Anharmonic zero-point energy of nitryl fluoride

In dimensionless normal coordinates q ∈ ℝ⁶, without rotational and Coriolis terms, model nitryl fluoride (SMILES O=[N+]([O-])F) by H = Σωᵢ(pᵢ² + qᵢ²)/2 + V₃ + V₄ + 0.15Σqᵢ⁶, with pᵢ = −i∂ᵢ. In cm⁻¹, ω₁ = 1865 (N–O stretch), ω₂ = 1369 (N–O stretch), ω₃ = 840 (bend), ω₄ = 765 (bend), ω₅ = 579 (N–F stretch) and ω₆ = 566 (bend), and

V₃ = −262q₁²q₂ + 31q₁q₂q₆ + 38q₁q₃q₆ − 48q₂³ − 46q₂²q₃ + 26q₂q₃² + 24q₂q₃q₅ + 40q₂q₄² − 12q₃³ − 24(q₃²q₅ + q₅³) − 41q₃q₅² − 43q₅q₆²,
V₄ = 6.8q₁⁴ + 29q₁²q₂² − 11q₁²q₃² − 19q₁²q₄² − 0.26q₁²q₅² − 3.6q₁²q₆² − 23q₁q₂q₃q₆ + 1.6q₂⁴ − 5.2q₂²q₃² − 9.6q₂²q₄² + 2.5q₂²q₅² − 3q₂²q₆² + 0.88q₃⁴ + 5.7q₃²q₅² − 0.22q₃²q₆² + 5.8q₃q₅³ + 0.65q₄⁴ − 1.1q₄²q₅² + 2q₅⁴ + 3.1q₅²q₆² + 0.17q₆⁴.

These are the leading terms, rounded, of a fit to B3LYP/def2-TZVPP gradients, and the sextic wall is added by hand. Bound the lowest eigenvalue E. All claims are about this model, not about experiment.

Bounds, including any figure marked "at least", are rounded outwards (lower ones down, upper ones up), and the threshold for t is rounded up. Widths and percentages come from the printed numbers.

The wall is needed. Without it, the potential along q = t(0, 1, 1, 0, 0, 0) is 1104.5t² − 80t³ − 2.72t⁴, negative beyond t = 10.3, so a wave packet moved out there has arbitrarily low energy.

The harmonic ground state has energy 2992, plus ¾(6.8 + 1.6 + 0.88 + 0.65 + 2 + 0.17) + ¼(29 − 11 − 19 − 0.26 − 3.6 − 5.2 − 9.6 + 2.5 − 3 + 5.7 − 0.22 − 1.1 + 3.1) = 5.905 from V₄ and 1.6875 from the wall. So E ≤ 2999.5925. At second order, V₃'s mean slopes lower this by 170²/2738 + 61.5²/1680 + 69.5²/1158 = 16.98, and its three-quantum states by 5.08 (3.37 from q₁²q₂). The result, 2977.53, is no bound.

For polynomials Wᵢ(q), ‖(∂ᵢ + Wᵢ)ψ‖² ≥ 0 says that pᵢ² ≥ ∂ᵢWᵢ − Wᵢ². So E ≥ L if the potential plus Σωᵢ(∂ᵢWᵢ − Wᵢ²)/2 − L is a sum of squares. A semidefinite program finds W and Gram matrices of sizes 36, 26, 14 and 8, which are then made exact and checked. The slack is the distance from L to the best upper bound, 2977.92, relative to the 21.7 by which the harmonic state lies above that.

terms in Wᵢ | coefficients | L | slack | time
linear | 17 | 1931.1 | 4820% | 800 ms
linear, and qᵢ², qᵢ³ | 26 | 2737.8 | 1110% | 500 ms
any quadratic (without qᵢ³) | 62 | 2640.4 | 1560% | 600 ms
cubic in qᵢ and one other mode | 102 | 2953.8 | 111% | 700 ms
any cubic | 174 | 2975.8 | 9.8% | 1.4 s

Ritz's method gives E ≤ 2982.87 with up to 2 quanta (28 states), 2977.95 with up to 4 quanta (210 states) and 2977.92 with up to 6 quanta (924 states). Up to 10 quanta change none of these digits.

The last certificate's largest terms are

W₁ ≈ 0.998q₁ − 0.103q₁q₂ + 0.01q₃q₆ + 0.006q₂q₆
W₂ ≈ 0.995q₂ − 0.093 − 0.049q₁² − 0.035q₂²
W₃ ≈ 0.998q₃ − 0.046 − 0.019q₃q₅ − 0.019q₅²
W₄ ≈ 0.997q₄ + 0.029q₂q₄ − 0.016q₁²q₄ − 0.007q₂²q₄
W₅ ≈ 1.003q₅ − 0.079 − 0.042q₃q₅ − 0.04q₅²
W₆ ≈ 0.996q₆ − 0.05q₅q₆ + 0.021q₁q₂ + 0.015q₁q₃

To first order, −262q₁²q₂ calls for 2·(−262)/5099 = −0.10 as the coefficient of q₁q₂ in W₁; the optimum has −0.10. The dual program is a relaxation: it minimizes the energy over moments of q that obey just these inequalities. The next table gives the fall in L when one Wᵢ alone is kept linear, and uncertified moments for linear W / cubic W / the best Ritz state.

mode | loss | ⟨q⟩ | ⟨q²⟩ | ⟨q⁴⟩
1 (1865) | 74 | 0 | 0.906 / 0.509 / 0.508 | 37.14 / 0.68 / 0.78
2 (1369) | 65 | 0.075 / 0.125 / 0.125 | 0.778 / 0.525 / 0.523 | 25.53 / 0.77 / 0.83
3 (840) | 9.9 | 0.051 / 0.074 / 0.074 | 0.785 / 0.510 / 0.509 | 25.95 / 0.78 / 0.78
4 (765) | 0.44 | 0 | 0.803 / 0.505 / 0.505 | 29.17 / 0.77 / 0.76
5 (579) | 20 | 0.070 / 0.117 / 0.116 | 0.586 / 0.517 / 0.515 | 4.92 / 0.77 / 0.80
6 (566) | 1.3 | 0 | 0.711 / 0.506 / 0.506 | 23.01 / 0.77 / 0.77

Of the first row's slack, the second row (one-mode terms) removes 77%, and the fourth (those and pairs of modes) 98%. For this model of nitryl fluoride, 2975.8 ≤ E ≤ 2977.92, a width of 0.071% of E. The harmonic value 2992 is too high by at least 14, and the second-order one is not excluded. With the wall raised from 0.15, the same methods give [2978.6, 2981.6] (width 3.0) at 0.45 and [2986.3, 2993.6] (width 7.3) at 1.5.

Gaps and ratios use the printed bounds unless stated. Intermediate decimals and uncertified values are each rounded from full precision, but the second-order result uses the printed terms. The final lower bound is the row 'any cubic', and needs its whole certificate, not just the terms printed.